Gap of a valence-bond solid of spin 3

An infinite chain repeats the sites A, B, of spins 3, 3. H = Σhᵢ has P(6) on AB and P(2) + (1/2)P(3) + (1/3)P(4) + (1/4)P(5) + (1/5)P(6) on BA, where P(J) projects two neighbours on total spin J. Bound the bulk gap Δ.

All bounds are rounded outwards (lower ones down, upper ones up). The percentage width comes from the printed bounds, as does the percentage after “at least”, which is rounded down.

The ground state Ω has n = 1, 5 spin-½ singlets on AB, BA, which caps J at 5, 1, and is unique by the AKLT argument. With x = Sᵢ·Sᵢ₊₁:
AB: J = 0, 1, 2, 3, 4, 5, 6 has x = −12, −11, −9, −6, −2, 3, 9, so h = (x + 12)(x + 11)(x + 9)(x + 6)(x + 2)(x − 3)/7484400
BA: J = 0, 1, 2, 3, 4, 5, 6 has x = −12, −11, −9, −6, −2, 3, 9, so h = (x + 12)(x + 11)(1423x⁴ − 6588x³ − 70411x² + 72948x + 536868)/49896000

Upper bounds. The single mode ΣuᵢSᵢᶻΩ is orthogonal to Ω. Sᵢᶻ raises a bond's total spin J by at most 1, so the bond costs K|uᵢ − uᵢ₊₁|², with K the product of the top J's probability, the mean squared matrix element and the first penalty. Correlations are ⟨SᵢᶻSⱼᶻ⟩ = (Sᵢ+1)(Sⱼ+1)/3 times −n/(n+2) for each bond between.
bond | J: probability | squared element | K | −n/(n+2)
AB | 0: 1/21, 1: 20/147, 2: 10/49, 3: 5/21, 4: 11/49, 5: 22/147 | 5 → 6: 13/22 | 13/147 | −1/3
BA | 0: 3/7, 1: 4/7 | 1 → 2: 5/2 | 10/7 | −5/7
For uᵢ = (−1)ⁱ a cell has energy 892/147 and squared norm 88/3, so Δ ≤ 223/1078. Optimizing a plane wave that alters Ω's matrix-product tensors on 1, 2 sites (16, 184 parameters, 0.2 s) gives Δ ≤ 0.141, 0.107 at a phase per cell of 0. On 1 site, waves with Sᶻ = 0, 1, 2 give 0.141, 0.141, 0.2066.

On three sites the penalized spins of the two bonds overlap by 6j symbols. The lowest sectors of h₁ + h₂ with several states in which both bonds can be penalized:
sites | total spin | bond spins | overlaps | least nonzero level
ABA | 3 | 6 × 2,3,4,5,6 | [[5√65/84,√91/42,3√13/154,√143/924,1/924]] | 0.2000
ABA | 4 | 6 × 2,3,4,5,6 | [[√65/12,√1001/66,√195/66,√55/132,1/132]] | 0.1158
ABA | 5 | 6 × 2,3,4,5,6 | [[√1430/66,√2002/66,3√10/22,√110/66,1/33]] | 130680E⁵ − 429066E⁴ + 461532E³ − 211459E² + 42903E − 3170 = 0, E = 0.2002
ABA | 6 | 6 × 3,4,5,6 | [[√462/33,3√6/11,2√33/33,1/11]] | 43560E⁴ − 99462E³ + 64563E² − 16019E + 1348 = 0, E = 0.2010
ABA | 7 | 6 × 4,5,6 | [[2√17/11,√187/22,5/22]] | 29040E³ − 51788E² + 20011E − 2173 = 0, E = 0.2038
ABA | 8 | 6 × 5,6 | [[√3/2,1/2]] | 80E² − 116E + 21 = 0, E = (29 − √421)/40
BAB has the same least levels as ABA.
Over all sectors, listed or not, the nonzero levels are at least 0.1158 on ABA and BAB. As H² ≥ Σ(hᵢ + hᵢ₊₁)² − Σhᵢ², and h² is at most its largest weight times h, H² ≥ γH holds with γ, set by AB, equal to 0.1158 + 0.1158 − 1, which is not positive.

Lower bounds. Let εₘ be the least nonzero level of m consecutive terms with open ends. Terms more than 1 apart commute, so their products are ≥ 0, and ‖h‖ ≤ 1. Squaring the block and adding its translates, as Knabe did, then gives Δ ≥ (mεₘ − 1)/(m − 1), which no length below makes positive. More flexibly, a semidefinite program makes Σᵢⱼhᵢhⱼ/(m − |i − j|) − γΣhᵢ/m + Y⊗1 − 1⊗Y ≥ 0 on the block, where Y acts on the excited states of m − 1 terms, within each total spin. Over all translates Y cancels and only distant products are missing, so H² ≥ γH and Δ ≥ γ.
m | largest matrix | εₘ ≥ | its total spin and sites | unknowns in Y | γ | seconds
2 | 7 | 0.1158 | 4, ABA | 6 | fails (≈ −0.61) | 0.2
3 | 33 | 0.1009 | 2, ABAB | 188 | fails (≈ −0.011) | 0.6
4 | 189 | 0.1111 | 4, ABABA | 5778 | 0.0820 | 59

What mattered at m = 4. Each version of that inequality is limited by a worst block state (uncertified), whose products at distance 0, 1, … add up to about the best γ, in units of its energy. With Y = 0 it has 16, 34, 34, 16% of its energy on successive terms (averaged over degenerate states), whereas Y forces equal shares, on average over where the block starts.
version | % of its energy in the leading parts of h | products by distance | γ
Y = 0 | AB(6): 47, BA(2): 35, BA(3): 15, BA(4): 3, the rest: <1 | 0.908, −1.129, 0.124, 0.004 | none
no products beyond distance 1 | AB(6): 46, BA(2): 36, BA(3): 15, BA(4): 3, the rest: <1 | 0.902, −1.100 | none
full | AB(6): 50, BA(2): 36, BA(3): 12, BA(4): 2, the rest: <1 | 0.9267, −1.0085, 0.1554, 0.0085 | 0.0820

So 0.0820 ≤ Δ ≤ 0.107, a width of 23% of the upper bound. The bound from the best explicit u above is too high by at least 93%.